Slowest relaxation of a stirred mixture of 3 species

N particles react by
2A ⇌ A + B, k = 2 forward, 3 back
2A ⇌ 2C, k = 1 forward, 9 back
A + B ⇌ 2B, k = 2 forward, 3 back
A + B ⇌ B + C, k = 1 forward, 3 back
A + C ⇌ 2C, k = 1 forward, 3 back
2B ⇌ B + C, k = 1 forward, 2 back
at rates k·nn′/N, or k·n(n − 1)/N for like reactants. Bound the master equation's least nonzero decay rate Δ, over all compositions, as N → ∞.

All bounds are rounded outwards (lower ones down, upper ones up). The percentage width comes from the printed bounds.

Write dp/dt = −Hp/N. Detailed balance holds at A:B:C = 3:2:1, so H is similar to a sum of positive terms hᵢⱼ, one for each pair of particles. Two particles: H = [[6,−3,0,0,0,−18], [−4,6,0,−6,−3,0], [0,0,1,0,0,−6], [0,−2,0,8,−2,0], [0,−1,0,−2,5,0], [−2,0,−1,0,0,24]] on AA,AB,AC,BB,BC,CC. So a pair term has norm at most 26.089.

Upper bounds. The fractions obey a′ = −4a² − ac + 3b² + 3bc + 21c², b′ = 2a² − ab − 4b² + 2bc, c′ = 2a² + ab + ac + b² − 5bc − 21c². Near an equilibrium, linear observables are eigenfunctions up to an error of order 1/√N, so each nonzero eigenvalue x of the linearized dynamics is at least Δ. Its matrix is minus the Jacobian. For example, by composition A:B:C,
3:2:1 has [[25,−15,−45], [−10,17,−4], [−15,−2,49]]/6, x(6x − 25)(x − 11) = 0, so Δ ≤ 25/6.

Lower bounds. H² sums products of pair terms that coincide (≥ 0), share one particle (T) or are disjoint (R ≥ 0). If T + tR ≥ κH for n particles and some fixed t, averaging over the n-subsets of N particles gives T + tR(n − 3)/(N − 3) ≥ κH(N − 2)/(n − 2). For large N the left side is at most H², so Δ ≥ κ/(n − 2). For n = 3, κ is the least generalized eigenvalue away from the zero mode. On the class of connected states on which H acts:
AAA,AAB,AAC,ABB,ABC,ACC,BBB,BBC,BCC,CCC: H = [[18,−6,0,0,0,−18,0,0,0,0], [−12,18,0,−12,−3,0,0,0,−18,0], [0,0,8,0,−3,−6,0,0,0,−54], [0,−8,0,20,−2,0,−18,−6,0,0], [0,−2,−4,−2,12,0,0,−6,−12,0], [−6,0,−2,0,0,26,0,0,0,−18], [0,0,0,−4,0,0,24,−4,0,0], [0,0,0,−2,−2,0,−6,18,−4,0], [0,−2,0,0,−2,0,0,−2,34,0], [0,0,−2,0,0,−2,0,0,0,72]], T = [[252,−144,0,54,9,−252,0,0,108,324], [−288,324,12,−300,−27,144,162,108,−360,0], [0,6,98,6,−24,18,0,0,18,−2592], [72,−200,8,378,−8,0,−522,−102,120,0], [12,−18,−32,−8,100,24,72,−66,−300,0], [−84,24,6,0,6,200,0,0,0,−1206], [0,24,0,−116,16,0,432,−104,16,0], [0,24,0,−34,−22,0,−156,236,−144,0], [24,−40,4,20,−50,0,12,−72,542,0], [12,0,−96,0,0,−134,0,0,0,3474]], κ = −0.5966
That proves nothing.

Lower bounds on Δ as n grows. Knabe's version uses only the n-particle gap ε and the pair term's norm, and the other columns are κ/(n − 2):
n | largest matrix | gap ε of H ≥ | Knabe (ε − 26.089)/(n − 2) | t = 0 | t = 1 | t = 100 | seconds
3 | 10 | 5.172 | none | fails (≈ −0.60) | fails (≈ −0.60) | fails (≈ −0.60) | 0.01
4 | 15 | 10.12 | none | 0.882 | 1.76 | 4.100 | 0.03
5 | 21 | 14.81 | none | 1.58 | 2.65 | 4.139 | 0.03
7 | 36 | 23.45 | none | 2.28 | 3.35 | 4.154 | 0.03
10 | 66 | 36.05 | 1.24 | 2.77 | 3.68 | 4.1598 | 0.04
15 | 136 | 56.93 | 2.37 | 3.12 | 3.88 | 4.1627 | 0.09
25 | 351 | 98.63 | 3.15 | 3.35 | 4.00 | 4.1644 | 0.7

So 4.1644 ≤ Δ ≤ 25/6, a width of 0.054% of the upper bound. A worst state (uncertified) at n = 25, t = 100 has mean composition 49:34:17%, against 50:33:17% for the best equilibrium above.